Lowest level of a polyomino of 19 squares with free, attractive and hard walls

· A B C · ·
· D E F G H
I J K L M N
O P Q R S ·

In the union of these 19 unit squares, a particle has the energy ∫|∇ψ|² + ∮αψ², so that ∂ψ/∂n + αψ = 0 on the boundary. Here α = ∞ (hard, ψ = 0) along the right of C and the bottom of N; α = −1 along the bottom of OPQRS, the top of I and the top of ABC; and α = 0 (free, or Neumann) on every other wall. Bound the lowest eigenvalue λ, in the continuum, and decide its sign. Which shared edges matter most to the lower bound?

Bounds are rounded outwards (lower ones down, upper ones up). Gaps and losses come from the printed numbers.

Along a straight run of squares, the energy per unit probability is at least the lowest level of an interval with the same length and end coefficients.

direction | runs | length | α at the ends | level ≥
along x | ABC | 3 | 0, ∞ | 0.274
along x | DEFGH, OPQRS | 5 | 0, 0 | 0
along x | IJKLMN | 6 | 0, 0 | 0
along y | ADJP, BEKQ, CFLR | 4 | −1, −1 | −1.067
along y | GMS | 3 | −1, 0 | −1.010
along y | HN | 2 | 0, ∞ | 0.616
along y | IO | 2 | −1, −1 | −1.440

No square's two runs are cheaper than I's, so slicing gives λ ≥ −1.44.

From above, try a piecewise bilinear ψ with these corner values:

 ·  5  4  2  0  ·  ·
 ·  2  2  1  0  0  0
10  5  2  2  1  0  0
 7  7  5  4  3  0  0
17 16 14 11  8  7  ·

Summed over A to S, ∫|∇ψ|² = (40 + 28 + 16 + 36 + 4 + 12 + 4 + 0 + 64 + 76 + 40 + 30 + 34 + 0 + 544 + 510 + 412 + 244 + 244)/6 = 1169/3 and ∫ψ² = (400 + 196 + 28 + 288 + 112 + 42 + 4 + 0 + 1918 + 850 + 400 + 240 + 52 + 0 + 5242 + 4224 + 2806 + 1642 + 850)/36 = 9647/18. The integral of ψ² is 2674/3 where α = −1. So λ ≤ −9030/9647 ≤ −0.9360.

Hersch's method gives each shared edge its own number p, and adds p∫ψ² over that edge to the energy on one side and −p∫ψ² on the other, which changes nothing in total. Each square then separates into intervals with these Robin coefficients at their ends (α at walls), and λ is at least the lowest square's level. The table gives each interval's two coefficients and its ground state, with rounded constants and coordinates measured within the square, and adds up the exact levels, each rounded down.

square | x ends: ground state | y ends: ground state | level ≥
A | (0, 0.27): cos(0.497x) | (0.18, −1): cosh(1.16y + 0.16) | 0.247 − 1.337 = −1.090
B | (−0.27, 0.8): sin(0.516(1−x) + 0.57) | (0.14, −1): cosh(1.17y + 0.12) | 0.266 − 1.359 = −1.093
C | (−0.8, ∞): sin(0.759(1−x)) | (−0.32, −1): cosh(1.29y − 0.25) | 0.576 − 1.661 = −1.085
D | (0, 0.41): cos(0.600x) | (−0.94, −0.18): cosh(1.20(1−y) − 0.15) | 0.359 − 1.445 = −1.086
E | (−0.41, 0.43): sinh(0.394(1−x) + 1.6) | (−0.65, −0.14): cosh(0.964(1−y) − 0.15) | −0.156 − 0.930 = −1.086
F | (−0.43, 0.4): cosh(0.452(1−x) + 1.4) | (−0.81, 0.32): cosh(0.941(1−y) + 0.35) | −0.205 − 0.887 = −1.092
G | (−0.4, 0.41): sinh(0.392(1−x) + 1.9) | (−0.72, 0): cosh(0.965(1−y)) | −0.154 − 0.931 = −1.085
H | (−0.41, 0): cosh(0.687(1−x)) | (−0.51, 0): cosh(0.781(1−y)) | −0.473 − 0.610 = −1.083
I | (0, 0.82): cos(0.799x) | (−0.4, −1): cosh(1.31y − 0.31) | 0.637 − 1.726 = −1.089
J | (−0.82, 0.28): cosh(0.963(1−x) + 0.30) | (−0.58, 0.94): sinh(0.407(1−y) + 0.46) | −0.927 − 0.166 = −1.093
K | (−0.28, 0.25): cosh(0.318(1−x) + 1.1) | (−0.94, 0.65): cosh(0.995(1−y) + 0.78) | −0.102 − 0.992 = −1.094
L | (−0.25, 0.22): cosh(0.293(1−x) + 0.97) | (−0.97, 0.81): cosh(0.998(1−y) + 1.1) | −0.086 − 0.996 = −1.082
M | (−0.22, 2.05): sin(0.915(1−x) + 0.42) | (−1.33, 0.72): cosh(1.38(1−y) + 0.58) | 0.837 − 1.915 = −1.078
N | (−2.05, 0): cosh(2.11(1−x)) | (∞, 0.51): sin(1.84y) | −4.457 + 3.389 = −1.068
O | (0, 0.14): cos(0.366x) | (−1, 0.4): cosh(1.11(1−y) + 0.38) | 0.133 − 1.228 = −1.095
P | (−0.14, 0.23): cos(0.237x + 0.53) | (−1, 0.58): cosh(1.07(1−y) + 0.61) | 0.056 − 1.150 = −1.094
Q | (−0.23, 0.21): cosh(0.262(1−x) + 1.1) | (−1, 0.94): cosh(1.01(1−y) + 1.7) | −0.069 − 1.020 = −1.089
R | (−0.21, 0.17): cosh(0.277(1−x) + 0.71) | (−1, 0.97): cosh(1.00(1−y) + 2.0) | −0.077 − 1.010 = −1.087
S | (−0.17, 0): cosh(0.424(1−x)) | (−1, 1.33): sinh(0.952(1−y) + 0.90) | −0.181 − 0.906 = −1.087

Hence λ ≥ −1.095, set by O. Subdividing tightens this. Each row below uses the optimal p on its grid for the lower bound, and Rayleigh–Ritz with piecewise biquadratic functions for the upper one. The best trial state's kinetic energy is 0.862. Graded parts grow as 1:3:5:… from both ends.

parts per side | numbers p | functions | lower | upper | gap/kinetic energy | time
1 | 28 | 91 | −1.091 | −1.052 | 4.5% | 10 ms
2 equal | 132 | 335 | −1.077 | −1.058 | 2.2% | 30 ms
4 graded | 568 | 1279 | −1.0683 | −1.0614 | 0.80% | 70 ms
8 graded | 2352 | 4991 | −1.0650 | −1.0624 | 0.30% | 0.3 s
16 graded | 9568 | 19711 | −1.06376 | −1.06279 | 0.11% | 1.5 s

The attraction pulls λ below zero, which the bilinear trial state is the first to prove.

The undivided squares give −1.091 with optimal p. Here one edge at a time is held at p = 0, a plain Neumann cut, and the others are re-optimized.

edge | size of its best p | λ ≥ | loss
I–J | 0.82 | −1.246 | 0.155
M–S | 1.34 | −1.153 | 0.062
K–Q | 0.94 | −1.136 | 0.045
I–O | 0.40 | −1.135 | 0.044
P–Q | 0.24 | −1.134 | 0.043
J–P | 0.58 | −1.126 | 0.035
L–R | 0.98 | −1.125 | 0.034
O–P | 0.14 | −1.120 | 0.029
D–J | 0.95 | −1.116 | 0.025
Q–R | 0.22 | −1.112 | 0.021
B–C | 0.80 | −1.102 | 0.011
R–S | 0.18 | −1.101 | 0.010
M–N | 2.06 | −1.099 | 0.008
A–B | 0.27 | −1.096 | 0.005

No other edge costs more than the last row. The largest p, 2.06 at M–N, isn't the most needed: its two squares hold 0.5% of the best trial state, and those of I–J hold 17%.